Weighted clusters for the spin-1/2 ring-exchange model on a modulated square lattice, J = (1, 0.5, 0.2, 1), K = −0.2

Spins 1/2 sit on an infinite square lattice with a periodic pattern of couplings. Its 2D cell has eight sites (A1, A2, B1, B2, C1, C2, D1, D2), and B2(0,−1) is B2 shifted by (0,−1) cells. Each cell's 16 bonds form four symmetry classes:
class 1, J₁ = 1: A1–B1, A1–B2(0,−1), A2–B1, A2–B2 (making chains)
class 2, J₂ = 0.5: C1–D1, C1–D2(−1,−1), C2–D1(1,0), C2–D2 (making chains)
class 3, J₃ = 0.2: B1–D1, B1–D2(−1,0), B2–D1(1,1), B2–D2 (making chains)
class 4, J₄ = 1: A1–C1, A1–C2, A2–C1(0,1), A2–C2 (making chains)
H = Σ J Sᵢ·Sⱼ + K Σ R counts each bond once, with K = −0.2 and ħ = 1. Each cell has a term R on the rings A1–B1–A2–C2 and A1–B2(0,−1)–A2(0,−1)–C1. It is the cyclic permutation of the four spins plus its inverse. Bound the ground-state energy per site, e.

Bounds are rounded outwards (lower ones down, upper ones up). Unless stated otherwise, gaps and percentages come from the printed numbers.

Let c₁, c₂, c₃, c₄ be the means of ⟨S·S⟩ over each class and r that of ⟨R⟩ over the rings. Then e = 0.5 c₁ + 0.25 c₂ + 0.1 c₃ + 0.5 c₄ − 0.05 r. One bond has S·S = −3/4, 1/4 at total spin 0, 1, with levels −0.75, 0.25 in classes 1 and 4; −0.375, 0.125 in class 2; −0.15, 0.05 in class 3. R lies between −2 and 2. Term by term, e ≥ −0.75 − (1/2) × 0.375 − (1/2) × 0.15 − (1/4) × 0.4 = −1.1125.

Any state bounds e from above. These repeat a unit along the given cell vectors, perhaps with commuting or disjoint gates on top, so that interval arithmetic can evaluate them on the infinite lattice.
optimized unit | repeated by | e ≤
eight unentangled spins | (1,0) (0,1) | −0.3375 + 10⁻⁶
one 16-site cluster | (1,0) (0,2) | −0.4618
one 16-site cluster joined by three 4-site gates | (1,0) (0,2) | −0.4829

For Anderson's cluster bound, spread one cell's total couplings, 4 for c₁, 2 for c₂, 0.8 for c₃, 4 for c₄ and −0.4 for r, over the matching terms in a cluster, to make an operator W. Averaged over its symmetry copies, ⟨W⟩ = 8e in the ground state, so e ≥ λ/8 for its lowest eigenvalue λ. The weights can be tuned, and other terms added with weights that cancel over equivalent places, since neither changes that average. These are four of 34 clusters tried with tuned weights, each the best trade-off of bound and simplicity in its size range, except IV, picked as a weaker contrast:
I, a class-4 bond with its six neighbours: A1, C1, A2(0,−1), B2(0,−1), B1, D1, C2, D2(−1,−1)
II, a class-4 bond with its six neighbours and two further sites: A1, C1, A2(0,−1), B2(0,−1), B1, D1, C2, D2(−1,−1), A2, D1(1,0)
III, A1 with its four neighbours and eight further sites: A1, B1, B2(0,−1), C1, C2, A2, A2(0,−1), D1, D1(1,0), D2(−1,0), D2(0,−1), D2, D2(−1,−1)
IV, a square with six of its eight neighbours and three further sites: A1, B1, A2, C2, D1, D2(−1,0), C2(−1,0), C1, C1(0,1), D2, D1(1,0), A1(0,1), A2(0,−1)

The table has certified lower bounds on e, with the number of free weights in brackets. The gap is from a row's best bound to the best trial state's energy, relative to 0.4704, that state's depth below the infinite-temperature energy −0.0125.
cluster | sites | bonds by class | equal weights | tuned weights | added pair terms | added four-site terms | gap | seconds
I | 8 | 3+2+1+3 | −0.5926 | −0.5453 (5) | −0.5440 (10) | −0.5409 (36) | 12% | 0.3
II | 10 | 4+3+2+4 | −0.5667 | −0.5259 (10) | −0.5215 (23) | not run | 8.2% | 0.3
III | 13 | 4+4+4+4 | −0.5509 | −0.5104 (4) | −0.5029 (13) | not run | 4.3% | 2
IV | 13 | 2+6+2+6 | −0.6239 | −0.5626 (4) | −0.5437 (11) | not run | 13% | 2
On III, tuned weights close 60% of the gap from −0.5509 and added pair terms 11%. The 10 sites of II beat the 13 of IV by 0.0222.

Number the sites of III from 1 to 13. Each row's terms share its weight evenly.
for | terms | equal weight | mean in a ground state of that W | tuned weight
c₁ | 1–2, 1–3 | 2 | −0.342 | 3.8
c₁ | 2–6, 3–7 | 2 | −0.520 | 0.2
c₂ | 4–8, 5–9 | 1 | −0.298 | 1
c₂ | 4–13, 5–12 | 1 | −0.273 | 1
c₃ | 2–8, 3–9 | 0.4 | −0.226 | 0.3
c₃ | 2–10, 3–11 | 0.4 | −0.165 | 0.5
c₄ | 1–4, 1–5 | 2 | −0.340 | 3.7
c₄ | 4–7, 5–6 | 2 | −0.435 | 0.3
r | 1–2–6–5, 1–3–7–4 | −0.4 | 1.010 | −0.4
Equal weights let c₁ be −0.520 on 2–6 but −0.342 on the equivalent 1–2. Tuning gives these two terms the weights 0.10 and 1.9, and both means become −0.376 in a mixture of the tuned W's lowest states. For total Sᶻ = 1/2, 3/2, 5/2, 7/2, 9/2, W's lowest levels are −4.0829, −4.0829, −4.0829, −3.5510, −2.7806, and no other sector goes below the least of them. With these rounded weights, interval Cholesky factorization proves W ≥ −4.0829, so e ≥ −0.5104.

That optimum still tells apart operators that the lattice makes equivalent. Added terms equalize the sets (a), (b) and (c) in turn, each the best of up to four tried, using four of the nine further free weights.
set | added terms | mean just before its turn | weight
(a) | S·S on 1–12, 1–13 | 0.171 | −0.48
(a) | S·S on 6–9, 7–8 | 0.232 | 0.48
(b) | S·S on 1–8, 1–9 | 0.179 | −0.55
(b) | S·S on 6–10, 7–11 | 0.220 | 0.19
(b) | S·S on 6–12, 7–13 | 0.222 | 0.36
(c) | S·S on 8–10, 9–11 | 0.225 | −0.46
(c) | S·S on 8–13, 9–12 | 0.248 | 0.46
The nine earlier weights are now 3.74, 0.26, 1.02, 0.98, 0.24, 0.56, 3.54, 0.46, −0.4. With this rounding, W ≥ −4.0324, so e ≥ −0.5041, a gain of 0.0063. With unrounded weights, the three steps bring 61%, 25% and 14% of the gain. The table's −0.5029 comes from a separate certificate, with all 13 free weights tuned to seven decimals.

The best lower bound is the table's entry for III with added pair terms, whose certificate isn't printed. So −0.5029 ≤ e ≤ −0.4829, which is 0.1454 to 0.1654 below the unentangled state's −0.3375. Diagonalizing 16 sites with periods (1,1) (1,−1) gives an uncertified −0.5083, which the lower bound rules out for the infinite lattice.
uncertified mean | optimum of cluster III | best trial state | difference × coefficient in e
c₁ | −0.3713 | −0.3663 | 0.0025
c₂ | −0.3430 | −0.2994 | 0.0109
c₃ | −0.2863 | −0.2254 | 0.0061
c₄ | −0.3370 | −0.3369 | 0.0001
r | 0.6873 | 0.6802 | 0.0004
The last column adds up to 0.0200, which is cluster III's gap.

Retuning cluster III, without added terms, at other values of K gives these bounds, beside some of its uncertified means:
K | e ≥ | r
−0.8 | −0.6526 | 1.17
−0.6 | −0.5974 | 1.04
−0.4 | −0.5494 | 0.88
0 | −0.4824 | 0.42
0.2 | −0.4719 | −0.07
0.6 | −0.5573 | −1.36
Used as a trial state at another K, the original ground state has energy e + (0.25 r)(K + 0.2), which can't be below that row's bound. Since e ≤ −0.4829, K = 0.2 gives r ≥ (−0.4719 + 0.4829)/0.1 ≥ 0.110 and K = −0.8 gives r ≤ (−0.6526 + 0.4829)/(−0.15) ≤ 1.132.